Ground-state conditions on ⟨ZZ⟩ for the transverse-field Ising ferromagnet on the rectangular lattice, J = (−0.6, −1), h = 2

Spins 1/2 with Pauli matrices X, Y, Z sit on the infinite rectangular lattice (a square lattice of coupled chains). Its 2D cell has one site (A), and A(1,0) is A shifted by (1,0) cells. Each cell's two bonds form two symmetry classes:
class 1, J₁ = −0.6: A–A(1,0) (making chains)
class 2, J₂ = −1: A–A(0,1) (making chains)
H = Σ J ZᵢZⱼ − h Σ Xᵢ counts each bond once, with h = 2. Bound z₁, the mean of ⟨ZZ⟩ over the class-1 bonds, from both sides, for every periodic state that has the least energy per site, e.

Bounds and ranges are rounded outwards (lower ends down, upper ends up). Widths and percentages come from the printed numbers.

Let z₁, z₂ be the means of ⟨ZZ⟩ over each class and x that of ⟨X⟩ over the sites. Then e = −0.6 z₁ − z₂ − 2x. A ground state is stationary, ⟨[H, O]⟩ = 0 for any local O. It is also stable, ⟨P†[H, P]⟩ ≥ 0, as no local operator P can lower its energy (Bratteli–Kishimoto–Robinson). Both conditions are linear in the state, so they survive averaging over symmetries.

Call A site 0 and its neighbours A(1,0), A(−1,0), A(0,1), A(0,−1) sites 1 to 4. Then
  [H, Z₀]/2i = 2Y₀
  [H, Y₀]/2i = −2Z₀ + 0.6 X₀Z₁ + 0.6 X₀Z₂ + X₀Z₃ + X₀Z₄
For P = aZ₀ + ibY₀, stability reads a²(2x) + 2ab(2) + b²(2x + 1.2 z₁ + 2z₂) ≥ 0 for all real a and b. So x > 0 and, since |⟨ZZ⟩| ≤ 1, the determinant gives 2x² + 3.2 x ≥ 2. That alone proves x ≥ 0.480.
Stationarity of Y₀Z₁, with equivalent strings merged, is
  0.6 x + 2⟨Y₀Y₁⟩ − 2z₁ + 0.6 ⟨X₀Z₁Z₂⟩ + 2⟨X₀Z₁Z₃⟩ = 0.

Any state bounds e from above. These repeat a unit along the given cell vectors, perhaps with commuting or disjoint gates on top, so that interval arithmetic can evaluate them on the infinite lattice.
optimized unit | repeated by | e ≤
one unentangled spin | (1,0) (0,1) | −2.225 + 10⁻⁶
one spin with 2 commuting gates exp(−iθSᶻSᶻ), one a bond, in local axes | (1,0) (0,1) | −2.2478
one 15-site cluster | (3,2) (3,−3) | −2.2432
one 15-site cluster joined by three 4-site and one 3-site gate | (3,2) (3,−3) | −2.2503

The matrix ⟨P†Q⟩ over any list of operators is positive semidefinite in every state. A ground state averaged over symmetries keeps its energy, so entries can be equated under translations and 4 point operations, and many vanish or coincide by spin symmetries and time reversal. Optimizing over the remaining entries, or moments, is a semidefinite program, whose dual certificate is verified in interval arithmetic. The list is centred on A, with 1 included, and reach is the sum of an operator's sites' distances from the centre, in bonds. This positivity uses X, Y, Z to reach 3 (75); H's own bond strings to reach 5 (36); other Pauli strings on bonds to reach 3 (128); products of spins two steps apart to reach 2 (126). Stability uses X, Y, Z to reach 2 (39); bond strings to reach 1 (36). The equations come from those short products O of two listed operators whose commutator needs no new moment. Each row minimizes and maximizes z₁, and also e where no trial energy is assumed.
row | constraints | moments | equations | z₁ | width, of the possible 2 | e | seconds for z₁
1 | positivity, and e at most the unentangled state's | 1469 | 0 | 0.250 to 0.731 | 24% | ≥ −2.2618 | 7
2 | positivity, and e at most the best trial state's | 1469 | 0 | 0.377 to 0.647 | 14% | ≥ −2.2618 | 5
3 | positivity and stationarity, with no trial state | 1469 | 68 | −0.727 to 0.727 | 73% | −2.2613 to 2.2613 | 4
4 | row 3, and stability for P on one site | 1469 | 68 | 0.052 to 0.615 | 28% | −2.2613 to −2.0193 | 7
5 | row 3, and stability for sums of one-site operators | 1469 | 68 | 0.142 to 0.583 | 22% | −2.2613 to −2.1140 | 6
6 | row 5, with bond strings in those sums | 1469 | 68 | 0.189 to 0.551 | 18% | −2.2613 to −2.1758 | 8
7 | row 6 without stationarity | 1469 | 0 | 0.174 to 0.559 | 19% | −2.2618 to −2.1692 | 6
8 | row 6, and e at most the best trial state's | 1469 | 68 | 0.449 to 0.551 | 5.1% | ≥ −2.2613 | 7
9 | row 8 with longer lists | 3428 | 268 | 0.477 to 0.547 | 3.5% | ≥ −2.2571 | 70

Row 9 takes X, Y, Z to reach 4 (123); three-spin products to reach 2 (162) for positivity and X, Y, Z to reach 4 (123) for stability. The trial energy alone (row 2) leaves a window of 0.27, stability and stationarity alone (row 6) leave 0.362, and together (row 8) they leave 0.102. With no wavefunction at all, the conditions prove e ≤ −2.1758, which is weaker than even the unentangled state.

The rows' certificates aren't printed. Row 9 gives the best lower bound on e, and a trial state the best upper one. So −2.2571 ≤ e ≤ −2.2503, which is 0.0253 to 0.0321 below the unentangled state's −2.225. Quantum Monte Carlo on 900 sites at temperature 1/10 gives an uncertified −2.2514 ± 0.0006.
The result is 0.477 ≤ z₁ ≤ 0.547, from row 9. The unentangled state has 0.609, which is ruled out, and the best trial state has 0.542. Row 8 also bounds other symmetry-averaged means:
mean | proved range
z₂ | 0.490 to 0.574
x | 0.675 to 0.745
ZZ on A–A(1,1) (2 steps apart) | 0.417 to 0.531
ZZ on A–A(2,0) (2 steps apart) | 0.369 to 0.526
ZZ on A–A(2,1) (3 steps apart) | 0.366 to 0.527
ZZ on A–A(1,2) (3 steps apart) | 0.396 to 0.527

At other fields, row 6 needs no trial state to give:
h | z₁ | e | width of e's range, relative to its lower end
0.5 | −0.210 to 0.976 | −1.6392 to −0.7804 | 52%
1 | 0.047 to 0.899 | −1.7583 to −1.2617 | 28%
1.5 | 0.183 to 0.762 | −1.9625 to −1.7175 | 12%
2.5 | 0.151 to 0.280 | −2.6608 to −2.6430 | 0.67%
3 | 0.120 to 0.142 | −3.1231 to −3.1196 | 0.11%
4 | 0.083 to 0.087 | −4.0883 to −4.0878 | 0.012%